Ranking nine arrangements of LiHeH₂⁵⁺ at R = 1.25 bohr

Two electrons (three for doublets and quartets) move in the continuum around fixed charges Z = 3, 2, 1 and 1. In atomic units Ĥ is the sum of h = −∇²/2 − ΣZ/r for each electron and the Coulomb energies among the electrons and among the centres. With R = 1.25, the shapes are:
(a) Li, He, H(1) and H(2) go round a rhombus of side R, whose angle at Li is 60° (Cs)
(b) H(1), Li, H(2) and He go round a rhombus of side R, whose angle at H(1) is 75° (C2v, in the yz plane)
(c) Li, H(1), He and H(2) go round a rhombus of side R, whose angle at Li is 75° (C2v, in the yz plane)
(d) H(1), H(2) and Li are each a distance R from He, with H(1) and H(2) opposite and Li at right angles to them (C2v, in the yz plane)
(e) H(1), H(2) and He are each a distance R from Li, with H(1) and H(2) opposite and He at right angles to them (C2v, in the yz plane)
(f) H(1), H(2) and He form an equilateral triangle of side R, and Li is a distance R beyond He, on the line from the triangle's centre (C2v, in the yz plane)
(g) H(1), H(2) and Li form an equilateral triangle of side R, and He is a distance R beyond Li, on the line from the triangle's centre (C2v, in the yz plane)
(h) H(1), H(2) and He form an equilateral triangle of side R, and Li is a distance 2R beyond He, on the line from the triangle's centre (C2v, in the yz plane)
(i) H(1), H(2) and Li form an equilateral triangle of side R, and He is a distance 2R beyond Li, on the line from the triangle's centre (C2v, in the yz plane)
How are their lowest singlets, triplets, doublets and quartets ordered?

Bounds are rounded outwards (lower ones down, upper ones up). Widths come from the printed bounds.

Each shape's own Coulomb energy, and certified bounds on its lowest one-electron levels, are:

shape | centres' energy | lower bounds on the levels of h
(a) | 1/1.25 + 2·2/1.25 + 3/1.25 + 6/1.25 + 3/2.165 ≈ 12.586 | 1a′ −7.536, 2a′ −5.666, 3a′ −4.257
(b) | 2·2/1.25 + 2·3/1.25 + 6/1.5219 + 1/1.9834 ≈ 12.447 | 1a₁ −7.513, 2a₁ −5.528, 1b₂ −4.255
(c) | 2·2/1.25 + 2·3/1.25 + 1/1.5219 + 6/1.9834 ≈ 11.682 | 1a₁ −7.192, 2a₁ −5.341, 1b₂ −3.974
(d) | 2·2/1.25 + 6/1.25 + 2·3/1.768 + 1/2.5 ≈ 11.794 | 1a₁ −7.379, 2a₁ −5.570, 1b₂ −4.021
(e) | 2·3/1.25 + 6/1.25 + 2·2/1.7678 + 1/2.5 ≈ 12.263 | 1a₁ −7.763, 2a₁ −5.229, 1b₂ −4.217
(f) | 1/1.25 + 2·2/1.25 + 6/1.25 + 2·3/2.4148 ≈ 11.285 | 1a₁ −7.079, 2a₁ −5.566, 3a₁ −3.594
(g) | 1/1.25 + 2·3/1.25 + 6/1.25 + 2·2/2.415 ≈ 12.056 | 1a₁ −7.727, 2a₁ −5.043, 3a₁ −4.028
(h) | 1/1.25 + 2·2/1.25 + 6/2.5 + 2·3/3.637 ≈ 8.050 | 1a₁ −5.880, 2a₁ −4.836, 3a₁ −3.210
(i) | 1/1.25 + 2·3/1.25 + 6/2.5 + 2·2/3.637 ≈ 9.100 | 1a₁ −6.924, 2a₁ −3.888, 3a₁ −3.744

The electrons' repulsion is positive, so filling those levels gives a lower bound, called bare. Bazley's bound restores part of the repulsion, by the Cauchy–Schwarz inequality 1/r₁₂ ≥ (Q r₁₂ Q)⁻¹ on a set Q of orbital pairs. Correlated Gaussians give the upper bound. If that lies below Bazley's bound ρ on the next level of the same symmetry (or a later one, if several are treated together), their residual, weighted by the inverse kinetic energy, gives a third lower bound (Temple and Lehmann). The lowest singlet has no node and so is totally symmetric, while for other spins the lower bounds are taken over every symmetry and Gaussians are tried in the likeliest. The leading configurations' weights are uncertified. Energies below include the centres' own, unrounded. Each enclosure's width is divided by the difference between the table's highest and lowest upper bounds, and braces group overlapping enclosures.

singlet | lowest found | bare | Bazley | best enclosure | width
(a) | ¹A′ (1a′)² 92% | −2.487 | −1.066 | [−0.944691, −0.944461] | 0.011%
(b) | ¹A₁ (1a₁)² 92% | −2.580 | −1.117 | [−0.9977425, −0.9976667] | 0.0036%
(c) | ¹A₁ (1a₁)² 91% | −2.702 | −1.216 | [−1.1006973, −1.1006160] | 0.0039%
(d) | ¹A₁ (1a₁)² 92% | −2.964 | −1.559 | [−1.4557802, −1.4557208] | 0.0028%
(e) | ¹A₁ (1a₁)² 95% | −3.264 | −1.721 | [−1.6029525, −1.6029157] | 0.0018%
(f) | ¹A₁ (1a₁)² 88% | −2.874 | −1.510 | [−1.4204834, −1.4204060] | 0.0037%
(g) | ¹A₁ (1a₁)² 96% | −3.398 | −1.820 | [−1.6978032, −1.6977658] | 0.0018%
(h) | ¹A₁ 1a₁ 2a₁ 95% | −3.711 | −2.306 | [−2.262695, −2.262145] | 0.026%
(i) | ¹A₁ (1a₁)² 96% | −4.749 | −3.168 | [−3.0314280, −3.0314153] | 0.00061%

So (i) < (h) < (g) < (e) < (d) < (f) < (c) < (b) < (a), with (i) the lowest of these by at least 0.7687203. Of 36 comparisons with the upper bounds, the bare bounds settle 5, Bazley's 32 and the best 36. Without the centres' energy the order is (e) < (g) < (a) < (b) < (d) < (c) < (f) < (i) < (h).

triplet | lowest found | bare | Bazley | best enclosure | width
(a) | ³A′ 1a′ 2a′ 99% | −0.617 | 0.147 | [0.192717, 0.193049] | 0.014%
(b) | ³A₁ 1a₁ 2a₁ over 99% | −0.595 | 0.113 | [0.1320958, 0.1321515] | 0.0023%
(c) | ³A₁ 1a₁ 2a₁ 99% | −0.851 | −0.236 | [−0.2263946, −0.2263308] | 0.0026%
(d) | ³A₁ 1a₁ 2a₁ over 99% | −1.155 | −0.393 | [−0.3731480, −0.3731016] | 0.0019%
(e) | ³A₁ 1a₁ 2a₁ over 99% | −0.730 | 0.060 | [0.0809998, 0.0810668] | 0.0027%
(f) | ³A₁ 1a₁ 2a₁ 99% | −1.361 | −0.647 | [−0.6278776, −0.6278270] | 0.0021%
(g) | ³A₁ 1a₁ 2a₁ 99% | −0.714 | 0.066 | [0.085660, 0.085805] | 0.0059%
(h) | ³A₁ 1a₁ 2a₁ over 99% | −2.667 | −2.287 | [−2.2511018, −2.2510753] | 0.0011%
(i) | ³A₁ 1a₁ 2a₁ 64% | −1.713 | −1.225 | [−1.215649, −1.215372] | 0.011%

So (h) < (i) < (f) < (d) < (c) < (e) < (g) < (b) < (a), with (h) the lowest of these by at least 1.0354263. Of 36 comparisons with the upper bounds, the bare bounds settle 16, Bazley's 35 and the best 36. Without the centres' energy the order is (a) < (b) < (e) < (d) < (g) < (f) < (c) < (i) < (h).

doublet | lowest found | bare | Bazley | best enclosure | width
(e) | ²A₁ | −8.493 | −5.283 | [−5.1551, −5.1130] | 4.7%
(f) | ²A₁ | −8.440 | −5.461 | [−5.3669, −5.2851] | 9.0%
(g) | ²A₁ | −8.441 | −5.265 | [−5.1326, −5.1118] | 2.3%
(i) | ²A₁ | −8.637 | −6.157 | [−6.0504, −6.0160] | 3.8%

No doublet was sought for (a), (b), (c), (d) or (h). For the others (i) < (f) < {(e), (g)}, with (i) the lowest of these by at least 0.6491. Of 6 comparisons with the upper bounds, the bare bounds settle 0, Bazley's 5 and the best 5. Without the centres' energy the order is (e) < (g) < (f) < (i).

quartet | lowest found | bare | Bazley | best enclosure | width
(e) | ⁴B₂ | −4.947 | −2.736 | [−2.7244, −2.6892] | 2.8%
(f) | ⁴A₁ | −4.955 | −3.059 | [−3.059, −3.0095] | 4.0%
(g) | ⁴A₁ | −4.742 | −2.739 | [−2.70845, −2.69989] | 0.69%
(i) | ⁴A₁ | −5.457 | −3.961 | [−3.961, −3.9368] | 1.9%

No quartet was sought for (a), (b), (c), (d) or (h). For the others (i) < (f) < {(e), (g)}, with (i) the lowest of these by at least 0.8778. Of 6 comparisons with the upper bounds, the bare bounds settle 0, Bazley's 5 and the best 5. Without the centres' energy the order is (e) < (g) < (f) < (i).